Magnetization steps of spins 1/2 on a polyhedron of 12 triangles and 6 quadrilaterals

All 14 sites have spin s = 1/2. H = Σ J Sᵢ·Sⱼ over 30 bonds:
J = 1 on the path 1–2–…–14, 1–6, 1–12, 2–4, 2–11, 2–12, 3–6, 4–10, 4–11, 5–10, 6–9, 6–13, 7–14, 8–10, 8–11, 8–14, 11–14, 12–14
Bound the lowest energy E(S) of each total spin. With M the total Sᶻ, which M are provably the ground state's in H − hM?

Bounds on E(S) are rounded outwards (lower ones down, upper ones up). Gaps, steps and percentages come from the printed numbers.

The polarized state has E(7) = 30×0.25 = 7.5. A magnon Σ uᵢS⁻ᵢ lowers this by ε if εuᵢ = Σⱼ J sⱼ(uᵢ − uⱼ). Here Σⱼ J sⱼ is 1.5 on {1,3,5,7,9,13}, 2.5 on {2,4,8,10,12,14} and 3 on {6,11}, which leads to ε(ε − 3/2)²(ε − 7/2)²(ε − 4)(ε² − (7/2)ε + 9/4)²(ε² − (9/2)ε + 17/4)² = 0. The largest ε is 4. Magnons are bosons whose hard cores and SᶻSᶻ repulsion (J > 0) only raise the energy, so E(7 − k) ≥ 7.5 − 4k, and ε is the saturation field. A mode with this ε has u = 3 on {11}, 1 on {1,3,5,7,9,13}, −1 on {2,4,8,10,12,14} and −3 on {6}.

For S = 5, split H − (121/31)M into solvable pieces and their symmetry images, whose minima add up to a lower bound. S(A) sums the spins on the sites A, and a ⊗ b → c gives the sizes of two spins and of their sum. M′ is a piece's own M:
  (13/31) S₁·S₂ − (13/31)M′ is least at 1/2 ⊗ 1/2 → 0: (13/31)×(−3/4) − (13/31)×0 = −39/124 [12 images]
  (19/186) S₆·S(1,3,7) − (19/93)M′ is least at 1/2 ⊗ 3/2 → 1: (19/186)×(−5/4) − (19/93)×1 = −247/744 [12 images]
  (3/31) S₆·S(1,3,5,7) − (15/62)M′ is least at 1/2 ⊗ 2 → 3/2: (3/31)×(−3/2) − (15/62)×(3/2) = −63/124 [6 images]
  (1/186) S₁₁·S(2,4,8) − (1/93)M′ is least at 1/2 ⊗ 3/2 → 1: (1/186)×(−5/4) − (1/93)×1 = −13/744 [12 images]
  (4/31) S₁₁·S(2,4,8,10,12,14) is least at 1/2 ⊗ 3 → 5/2: (4/31)×(−2) = −8/31
  (9/31) S(1,2,12)² − (27/31)M′ is least at spin 1/2: (9/31)×(3/4) − (27/31)×(1/2) = −27/124; likewise S(2,3,4)², S(4,5,10)², S(7,8,14)², S(8,9,10)² and S(12,13,14)²
  (13/62) S(2,4,11)² − (39/62)M′ is least at spin 1/2: (13/62)×(3/4) − (39/62)×(1/2) = −39/248; likewise S(2,11,12)², S(4,10,11)², S(8,10,11)², S(8,11,14)² and S(11,12,14)²
Bonds in several pieces get their full J: 18/31 + 13/31 = 1 on 1–2, 2–4; 6×19/186 + 4×3/31 = 1 on 1–6; 2×13/31 + 4/31 + 6×1/186 = 1 on 2–11 (and bonds equivalent by symmetry). The pieces' fields total 27/31 + 2×13/31 + 4×15/62 + 6×19/93 = 121/31 on 1, 3, 5, 7, 9, 13; 2×27/31 + 2×39/62 + 2×13/31 + 6×1/93 = 121/31 on 2, 4, 8, 10, 12, 14; 6×15/62 + 12×19/93 = 121/31 on 6; 6×39/62 + 12×1/93 = 121/31 on 11. Subtract the squares' s(s+1) terms, 27/4. The sum is −12×39/124 − 12×247/744 − 6×63/124 − 12×13/744 − 8/31 − 6×27/124 − 6×39/248 − 27/4 = −1257/62, so at M = S, E(S) ≥ −1257/62 + (121/31)S.

A moment bound minimizes ⟨H⟩ requiring only ⟨O†O⟩ ≥ 0 for spin polynomials O of a given degree (at degree 3, scalars and vectors on connected sites), and that S² acts as S(S+1) in the moments used. From degree 2 it also uses two facts about a sector's lowest state: ⟨[H, Sᵢ·Sⱼ×Sₖ]⟩ = 0, and ⟨[O, [H, O]]⟩ ≥ 0 for O = Σ c Sᵢ·Sⱼ. At S = 5 the sizes are 14 (<0.1 s), 300 (0.4 s) and 1963 (6 s) moments. Certified bounds on E(S), with the pieces retuned for each S:
S | multiplets | magnons ≥ | pieces ≥ | degree 1 ≥ | degree 2 ≥ | degree 3 ≥ | trial ≤
6 | 13 | 3.500 | 3.225 | −5.251 | 3.499 | 3.499 | 3.500
5 | 77 | −0.500 | −0.759 | −8.251 | −0.173 | −0.095 | −0.092
4 | 273 | −4.500 | −4.525 | −10.707 | −2.960 | −2.814 | −2.779
3 | 637 | −8.500 | −8.000 | −12.501 | −5.182 | −5.097 | −5.046
2 | 1001 | −12.500 | −8.500 | −13.622 | −6.626 | −6.475 | −6.421
1 | 1001 | −16.500 | −8.500 | −14.059 | −7.343 | −7.154 | −7.052
0 | 429 | −20.500 | −8.500 | −13.501 | −7.575 | −7.513 | −7.500

Relative to the spectrum's width, about 7.5 + 7.5 = 15, the worst gaps to the trial energies are 87% for magnons (at S = 0), 20% for pieces (at S = 3), 58% for degree 1 (at S = 6), 1.9% for degree 2 (at S = 1) and 0.68% for degree 3 (at S = 1).

M = S is lowest wherever its trial energy − hS is below the lower bound − hS′ of every other spin S′. That proves these steps below saturation:
  M = 0 between h = 0 and −7.154 + 7.5 = 0.346
  M = 1 between h = −7.052 + 7.513 = 0.461 and −6.475 + 7.052 = 0.577
  M = 2 between h = −6.421 + 7.154 = 0.733 and −5.097 + 6.421 = 1.324
  M = 3 between h = −5.046 + 6.475 = 1.429 and −2.814 + 5.046 = 2.232
  M = 4 between h = −2.779 + 5.097 = 2.318 and −0.095 + 2.779 = 2.684
  M = 5 between h = −0.092 + 2.814 = 2.722 and 3.5 + 0.092 = 3.592
  M = 6 between h = 3.5 + 0.095 = 3.595 and 7.5 − 3.5 = 4
The widest of these, at 5/7 of the full M, spans 22% of the saturation field.